Three-index conditions on a few orbitals: singlet CoB at 2 Å, (12e, 10o)

The bond is stretched from 1.63 to 2 Å. H is the Coulomb Hamiltonian of 12 electrons in the 10 natural orbitals of a ¹A₁ CASSCF/cc-pVDZ solution, with 10 inner orbitals (6 a₁, 2 b₁, 2 b₂) kept full. This finite model is defined by its integrals in double precision, and its lower bounds say nothing about the continuum.

Orbitals (C2v labels; main atomic weights):
1 (a₂): Co 3dδ
2 (a₁): σ; B 2s 79%, Co 4s 11%
3 (a₁): σ on Co; Co 3d 79%, Co 4s 10%
4 (b₁), 5 (b₂): π; Co 3d 81%, B 2p 18%
6 (a₁): Co 3dδ
7 (a₁): σ; Co 4s 45%, B 2p 37%
8 (b₁), 9 (b₂): π*; B 2p 75%, Co 3d 18%
10 (a₁): σ*; B 2p 48%, Co 4s 30%

The determinant Φ with occupations |2222022000⟩ lies at −1405.6436 hartree. E is H's lowest singlet eigenvalue, in millihartree (mEh) from there, and −E will be called the correlation energy. On which orbitals must T1 and T2′ be imposed to mend the DQG lower bound?

Energy bounds are rounded outwards (lower ones down, upper ones up). The gaps and percentages that follow come from the printed numbers.

⟨H⟩ is linear in the one- and two-electron density matrices (the moments), so its minimum under conditions that every state obeys is a lower bound, here certified in interval arithmetic. The minimizing moments are called the optimum. With annihilators a, occupations n = a†a and their total N, ⟨B†B⟩ ≥ 0 for any linear combination B of monomials aa (D), a†a† (Q) or a†a (G). For aaa (T1) or a†aa (T2), the three-electron terms cancel in ⟨B†B + BB†⟩ ≥ 0. T2′ is ⟨B†B + CC†⟩ ≥ 0, where C is of type a†aa and B adds single annihilators to it. The moments are spin-invariant, and obey the sum rules ⟨X(N − 12)⟩ = ⟨XS_z⟩ = 0 for X = 1 or a†a.

Full CI (3,588 ¹A₁ functions) gives a state Ψ with the leading weights |2222211000⟩ 0.614, |2212211001⟩ 0.050, |2222111010⟩ 0.045, |2221211100⟩ 0.045, |2221111110⟩ 0.031, |2220211200⟩ 0.028 and occupations 1.989, 1.956, 1.802, 1.756, 1.756, 1.009, 1.005, 0.254, 0.254, 0.218. Φ has little weight in it, so the correlation energy here includes a change of configuration. Another singlet lies only about 7.2 mEh higher, so an optimum may resemble a mixture of states more than Ψ. Ψ proves E ≤ −359.61 and is numerically exact, so a lower bound's gap to that is its own slack. DQG gives E ≥ −430.3 in 1.0 s, a gap of 70.69 mEh, or 20% of the correlation energy.

Restricted to k orbitals, T1 and T2′ are matrices with one row for each operator, or k(2k² − k + 1) spin-adapted rows. The DQG optimum, with (uncertified) occupations 1.785, 1.858, 1.769, 1.709, 1.709, 1.204, 1.122, 0.300, 0.300, 0.243, violates them by over 10⁻⁵ on 10 of the 45 pairs, 68 of the 120 triples and 175 of the 210 quadruples of orbitals. An eigenvalue is the least value of a condition's mean square over B with coefficients of norm 1. Each line below adds the conditions on one of the most violated sets to DQG, or on all sets of a size at once, as separate matrices.
orbitals | rows | lowest eigenvalue | E ≥ | DQG gap closed
{7,10} | 14 | −0.023 | −429.9 | 0.6%
{2,7} | 14 | −0.015 | −430.2 | 0.1%
{3,7,10} | 48 | −0.036 | −429.2 | 1.6%
{2,7,10} | 48 | −0.032 | −428.4 | 2.7%
{2,3,7} | 48 | −0.030 | −429.9 | 0.6%
{2,3,7,10} | 116 | −0.050 | −422.7 | 11%
{2,4,7,8} | 116 | −0.045 | −427.2 | 4.4%
{2,5,7,9} | 116 | −0.045 | −427.2 | 4.4%
{3,7,8,10} | 116 | −0.036 | −429.2 | 1.6%
all pairs | 630 | – | −429.3 | 1.4%
all triples | 5760 | – | −424.8 | 7.8%

Now grow the best of those quadruples, 2 [σ], 3 [σ on Co], 7 [σ] and 10 [σ*], by adding each time the orbital that exposes the lowest eigenvalue. The DQG optimum violates T1 on the set. For B = a₁₀↑a₇↓a₇↑ (braces are anticommutators), {B†, B} = n₇↑n₇↓n₁₀↑ + (1−n₇↑)(1−n₇↓)(1−n₁₀↑) = 1 − n₇↑ − n₇↓ − n₁₀↑ + n₇↑n₇↓ + n₇↑n₁₀↑ + n₇↓n₁₀↑ has the mean 0.003 in Ψ, but −0.023 in that optimum.
The DQG optimum violates T2′ on the set. Take B₁ = a†₃↓a₇↓a₇↑ and B₂ = a†₂↓a₇↓a₇↑.
rounded mean of | Ψ | DQG
{B₁†, B₁} = (1−n₃↓)n₇↑n₇↓ + n₃↓(1−n₇↑)(1−n₇↓) = n₃↓ − n₃↓n₇↑ − n₃↓n₇↓ + n₇↑n₇↓ | 0.006 | 0.010
{B₂†, B₂} = (1−n₂↓)n₇↑n₇↓ + n₂↓(1−n₇↑)(1−n₇↓) | 0.007 | 0.005
{B₁†, B₂} = −[n₇↑n₇↓ − (1−n₇↑)(1−n₇↓)]a†₂↓a₃↓ = (1 − n₇↑ − n₇↓)a†₂↓a₃↓ | −0.001 | −0.019
In the last column the cross term's size exceeds the Cauchy–Schwarz limit √(0.010×0.005) = 0.007. For B = B₁ + B₂, ⟨B†B + BB†⟩ = 0.010 + 0.005 − 2×0.019 = −0.023, against 0.011 in Ψ. With 116 rows on {2,3,7,10} (1.2 s), E ≥ −422.7: 11% of the DQG gap is closed.

Adding orbital 1, 4, 5, 6, 8 or 9 would expose an eigenvalue of −0.0061, −0.025, −0.025, −0.017, −0.023 or −0.023, so 5 [π] is next. The previous optimum violates T2′ on the enlarged set. Take B₁ = a†₅↓a₇↓a₂↑ and B₂ = a†₅↓a₇↓a₇↑.
rounded mean of | Ψ | optimum
{B₁†, B₁} = n₂↑(1−n₅↓)n₇↓ + (1−n₂↑)n₅↓(1−n₇↓) = n₅↓ − n₂↑n₅↓ + n₂↑n₇↓ − n₅↓n₇↓ | 0.0823 | 0.0574
{B₂†, B₂} = (1−n₅↓)n₇↑n₇↓ + n₅↓(1−n₇↑)(1−n₇↓) | 0.0056 | 0.0026
{B₁†, B₂} = [(1−n₅↓)n₇↓ − n₅↓(1−n₇↓)]a†₂↑a₇↑ = −(n₅↓ − n₇↓)a†₂↑a₇↑ | −0.0053 | −0.0205
In the last column the cross term's size exceeds the Cauchy–Schwarz limit √(0.0574×0.0026) = 0.0122. For B = B₁ + 2B₂, ⟨B†B + BB†⟩ = 0.0574 + 4×0.0026 − 4×0.0205 = −0.0142, against 0.0835 in Ψ. With 230 rows on {2,3,5,7,10} (1.5 s), E ≥ −422.0: 12% of the DQG gap is closed.

Adding orbital 1, 4, 6, 8 or 9 would expose an eigenvalue of −0.0057, −0.035, −0.019, −0.028 or −0.057, so 9 [π*] is next. The previous optimum violates T1 on the enlarged set. Take B₁ = a₉↓a₉↑a₇↑ and B₂ = a₉↑a₇↓a₅↑.
rounded mean of | Ψ | optimum
{B₁†, B₁} = n₇↑n₉↑n₉↓ + (1−n₇↑)(1−n₉↑)(1−n₉↓) = 1 − n₇↑ − n₉↑ − n₉↓ + n₇↑n₉↑ + n₇↑n₉↓ + n₉↑n₉↓ | 0.427 | 0.384
{B₂†, B₂} = n₅↑n₇↓n₉↑ + (1−n₅↑)(1−n₇↓)(1−n₉↑) | 0.041 | 0.013
{B₁†, B₂} = −[n₉↑ + (1−n₉↑)]a†₇↑a†₉↓a₇↓a₅↑ = −a†₇↑a†₉↓a₇↓a₅↑ | 0.093 | 0.092
In the last column the cross term's size exceeds the Cauchy–Schwarz limit √(0.384×0.013) = 0.071. For B = B₁ − 3B₂, ⟨B†B + BB†⟩ = 0.384 + 9×0.013 − 6×0.092 = −0.051, against 0.238 in Ψ.
The previous optimum violates T2′ on the enlarged set. Take B₁ = a†₇↓a₅↓a₅↑ and B₂ = a†₇↑a₉↑a₅↑.
rounded mean of | Ψ | optimum
{B₁†, B₁} = n₅↑n₅↓(1−n₇↓) + (1−n₅↑)(1−n₅↓)n₇↓ = n₇↓ + n₅↑n₅↓ − n₅↑n₇↓ − n₅↓n₇↓ | 0.4275 | 0.3836
{B₂†, B₂} = n₅↑(1−n₇↑)n₉↑ + (1−n₅↑)n₇↑(1−n₉↑) | 0.0419 | 0.0192
{B₁†, B₂} = [n₅↑ + (1−n₅↑)]a†₅↓a†₇↑a₉↑a₇↓ = a†₅↓a†₇↑a₉↑a₇↓ | −0.0926 | −0.0919
In the last column the cross term's size exceeds the Cauchy–Schwarz limit √(0.3836×0.0192) = 0.0858. For B = B₁ + 4B₂, ⟨B†B + BB†⟩ = 0.3836 + 16×0.0192 − 8×0.0919 = −0.0444, against 0.3571 in Ψ. With 402 rows on {2,3,5,7,9,10} (1.8 s), E ≥ −414.8: 22% of the DQG gap is closed.

Adding orbital 1, 4, 6 or 8 would expose an eigenvalue of −0.0062, −0.038, −0.041 or −0.027, so 6 [Co 3dδ] is next. The previous optimum violates T1 on the enlarged set. Take B₁ = a₆↑a₅↓a₅↑, B₂ = a₉↓a₉↑a₇↑, B₃ = a₉↑a₇↓a₅↑ and B₄ = a₉↑a₆↓a₅↑, with {B₁†, B₂} = 0.
rounded mean of | Ψ | optimum
{B₁†, B₁} = n₅↑n₅↓n₆↑ + (1−n₅↑)(1−n₅↓)(1−n₆↑) = 1 − n₅↑ − n₅↓ − n₆↑ + n₅↑n₅↓ + n₅↑n₆↑ + n₅↓n₆↑ | 0.4303 | 0.4387
{B₂†, B₂} = n₇↑n₉↑n₉↓ + (1−n₇↑)(1−n₉↑)(1−n₉↓) | 0.4268 | 0.4048
{B₃†, B₃} = n₅↑n₇↓n₉↑ + (1−n₅↑)(1−n₇↓)(1−n₉↑) | 0.0414 | 0.0401
{B₄†, B₄} = n₅↑n₆↓n₉↑ + (1−n₅↑)(1−n₆↓)(1−n₉↑) | 0.0414 | 0.0364
{B₁†, B₃} = [n₅↑ + (1−n₅↑)]a†₅↓a†₆↑a₉↑a₇↓ = a†₅↓a†₆↑a₉↑a₇↓ | −0.0001 | −0.0023
{B₁†, B₄} = [n₅↑ + (1−n₅↑)]a†₅↓a†₆↑a₉↑a₆↓ = a†₅↓a†₆↑a₉↑a₆↓ | 0.0969 | 0.0840
{B₂†, B₃} = −[n₉↑ + (1−n₉↑)]a†₇↑a†₉↓a₇↓a₅↑ = −a†₇↑a†₉↓a₇↓a₅↑ | 0.0926 | 0.0879
{B₂†, B₄} = −[n₉↑ + (1−n₉↑)]a†₇↑a†₉↓a₆↓a₅↑ = −a†₇↑a†₉↓a₆↓a₅↑ | 0.0001 | 0.0023
{B₃†, B₄} = [n₅↑n₉↑ − (1−n₅↑)(1−n₉↑)]a†₇↓a₆↓ = −(1 − n₅↑ − n₉↑)a†₇↓a₆↓ | −0.0003 | −0.0235
For B = B₁ + B₂ − 4B₃ − 4B₄, the last column gives ⟨B†B + BB†⟩ = 0.4387 + 0.4048 + 16×0.0401 + 16×0.0364 + 8×0.0023 − 8×0.0840 − 8×0.0879 − 8×0.0023 − 32×0.0235 = −0.0597, against 0.6563 in Ψ.
The previous optimum violates T2′ on the enlarged set. Take B₁ = a†₆↓a₉↑a₅↑ and B₂ = a†₇↓a₉↑a₅↑.
rounded mean of | Ψ | optimum
{B₁†, B₁} = n₅↑(1−n₆↓)n₉↑ + (1−n₅↑)n₆↓(1−n₉↑) = n₆↓ − n₅↑n₆↓ + n₅↑n₉↑ − n₆↓n₉↑ | 0.0115 | 0.0222
{B₂†, B₂} = n₅↑(1−n₇↓)n₉↑ + (1−n₅↑)n₇↓(1−n₉↑) | 0.0116 | 0.0185
{B₁†, B₂} = −[n₅↑n₉↑ − (1−n₅↑)(1−n₉↑)]a†₇↓a₆↓ = (1 − n₅↑ − n₉↑)a†₇↓a₆↓ | 0.0003 | 0.0235
In the last column the cross term's size exceeds the Cauchy–Schwarz limit √(0.0222×0.0185) = 0.0203. For B = B₁ − B₂, ⟨B†B + BB†⟩ = 0.0222 + 0.0185 − 2×0.0235 = −0.0063, against 0.0225 in Ψ. With 644 rows on {2,3,5,6,7,9,10} (3.9 s), E ≥ −412.2: 26% of the DQG gap is closed.

Adding orbital 1, 4 or 8 would expose an eigenvalue of −0.011, −0.038 or −0.025, so 4 [π] is next. With 968 rows on {2,3,4,5,6,7,9,10} (5.9 s), E ≥ −409.6: 29% of the DQG gap is closed.

Adding orbital 1 or 8 would expose an eigenvalue of −0.037 or −0.067, so 8 [π*] is next. With 1,386 rows on {2,3,4,5,6,7,8,9,10} (11 s), E ≥ −393.1: 53% of the DQG gap is closed.

Orbital 1 [Co 3dδ] comes last. With 1,910 rows on {1,2,3,4,5,6,7,8,9,10} (18 s), E ≥ −376.55: 76% of the DQG gap is closed, and 16.94 mEh (4.7% of the correlation energy) is left.

So 9 of the 10 orbitals, with 73% of the rows, bring 69% of what all 10 gain.